Weighted clusters for the SU(3) Heisenberg model on the breathing kagome lattice, J = (1, 0.5)

SU(3) spins, each with three colours, sit on the infinite breathing kagome lattice. Its 2D cell has three sites (A1 to A3), and A2(1,−1) is A2 shifted by (1,−1) cells. Each cell's six bonds form two symmetry classes:
class 1, J₁ = 1: A1–A2, A1–A3, A2–A3 (making triangles)
class 2, J₂ = 0.5: A1–A2(1,−1), A1–A3(0,−1), A2–A3(−1,0) (making triangles)
H = Σ J Pᵢⱼ counts each bond once. Pᵢⱼ swaps two sites' colours. Bound the ground-state energy per site, e.

Bounds are rounded outwards (lower ones down, upper ones up). Gaps and percentages come from the printed numbers.

Let p₁, p₂ be the means of ⟨P⟩ over each class. Then e = p₁ + 0.5 p₂. The contents of Young diagrams with at most three rows show 2p₁ + p₂ ≥ −2 on a three-arm star (A1, A2, A3, A3(0,−1)). Multiplying by 0.5 gives e ≥ −1.0000.

Any state bounds e from above. These repeat a unit along the given cell vectors, perhaps with commuting or disjoint gates on top, so that interval arithmetic can evaluate them on the infinite lattice.
optimized unit | repeated by | e ≤
three unentangled spins | (1,0) (0,1) | 10⁻⁶
two 9-site clusters | (3,−3) (1,1) | −0.8464
two 9-site clusters joined by six 3-site gates | (3,−3) (1,1) | −0.8464

For Anderson's cluster bound, spread one cell's total couplings, 3 for p₁ and 1.5 for p₂, over the matching terms in a cluster, to make an operator W. Averaged over its symmetry copies, ⟨W⟩ = 3e in the ground state, so e ≥ λ/3 for its lowest eigenvalue λ. The weights can be tuned, and other terms added with weights that cancel over equivalent places, since neither changes that average. These are five of 38 clusters tried with tuned weights, each the best trade-off of bound and simplicity in its size range, except IV, picked as a weaker contrast:
I, A1 with its four neighbours: A1, A2, A3, A3(0,−1), A2(1,−1)
II, A1 with two of its four neighbours and four further sites: A1, A2, A3, A2(1,0), A3(−1,0), A1(0,1), A1(−1,1)
III, a class-1 triangle with its six neighbours: A1, A2, A3, A1(0,1), A2(1,0), A3(−1,0), A3(0,−1), A1(−1,1), A2(1,−1)
IV, a hexagon with three of its six neighbours: A1, A2, A3(−1,0), A1(−1,0), A2(0,−1), A3(0,−1), A1(−1,1), A2(1,−1), A3(−1,−1)
V, A1 with its four neighbours and six further sites: A1, A2, A3, A3(0,−1), A2(1,−1), A2(1,0), A3(−1,0), A1(0,1), A1(−1,1), A2(0,−1), A3(1,−1)

The table has certified lower bounds on e, with the number of free weights in brackets. The gap is from a row's best bound to the best trial state's energy, relative to 1.3464, that state's depth below the infinite-temperature energy 0.5.
cluster | sites | bonds by class | equal weights | tuned weights | added pair terms | added three-site terms | gap | seconds
I | 5 | 3+3 | −1.0936 | −0.9002 (2) | none free | none free | 4.0% | 0.1
II | 7 | 3+6 | −1.0766 | −0.8941 (3) | −0.8939 (5) | −0.8933 (9) | 3.5% | 0.3
III | 9 | 3+9 | −1.0727 | −0.8884 (1) | none free | none free | 3.1% | 0.4
IV | 9 | 3+9 | −1.0888 | −1.0035 (1) | none free | none free | 12% | 0.4
V | 11 | 5+9 | −1.0301 | −0.8841 (6) | −0.8827 (19) | not run | 2.7% | 8
On V, tuned weights close 79% of the gap from −1.0301 and added pair terms 0.76%. The 7 sites of II beat the 9 of IV by 0.1102.

Number the sites of III from 1 to 9. Each row's terms share its weight evenly.
for | terms | equal weight | mean in a ground state of that W | tuned weight
p₁ | 1–2, 1–3, 2–3 | 3 | −0.976 | 3
p₂ | 1–7, 1–9, 2–6, 2–8, 3–4, 3–5 | 1 | 0.211 | 1.478
p₂ | 4–5, 6–8, 7–9 | 0.5 | −1.000 | 0.022
Equal weights let p₂ be −1.000 on 4–5 but 0.211 on the equivalent 1–7. Tuning gives these two terms the weights 0.0073 and 0.25, and both means become 0.100 in a mixture of the tuned W's lowest states. For the Young diagrams [3,3,3], [4,4,1], [4,3,2], [5,2,2], [5,3,1], W's lowest levels are −2.6652, −2.6582, −2.6575, −2.6475, −2.6435, and no other sector goes below the least of them. With these rounded weights, interval Cholesky factorization proves W ≥ −2.6653, so e ≥ −0.8885. The table's −0.8884 comes from a separate certificate, with the weights tuned to seven decimals.

The best lower bound is the table's entry for V with added pair terms, whose certificate isn't printed. So −0.8827 ≤ e ≤ −0.8464, which is 0.8464 to 0.8827 below the unentangled state's 0. Diagonalizing 9 sites with periods (1,1) (1,−2) gives an uncertified −0.8852, which the lower bound rules out for the infinite lattice.
uncertified mean | optimum of cluster V | best trial state | difference × coefficient in e
p₁ | −0.9428 | −0.9861 | −0.0433
p₂ | 0.1204 | 0.2792 | 0.0794
The last column adds up to 0.0361, which differs from cluster V's gap of 0.0363 owing to rounding.

Retuning cluster III, without added terms, at other values of J₂ gives these bounds, beside its uncertified means:
J₂ | e ≥ | p₁ | p₂
−0.1 | −1.0356 | −1.00 | 0.38
0.1 | −0.9689 | −1.00 | 0.29
0.3 | −0.9194 | −0.98 | 0.20
0.7 | −0.8856 | −0.82 | −0.09
0.9 | −0.9310 | −0.60 | −0.37
1.3 | −1.1751 | −0.17 | −0.78
Used as a trial state at another J₂, the original ground state has energy e + (p₂)(J₂ − 0.5), which can't be below that row's bound. Since e ≤ −0.8464, J₂ = 0.7 gives p₂ ≥ (−0.8856 + 0.8464)/0.2 ≥ −0.196 and J₂ = 0.1 gives p₂ ≤ (−0.9689 + 0.8464)/(−0.4) ≤ 0.307.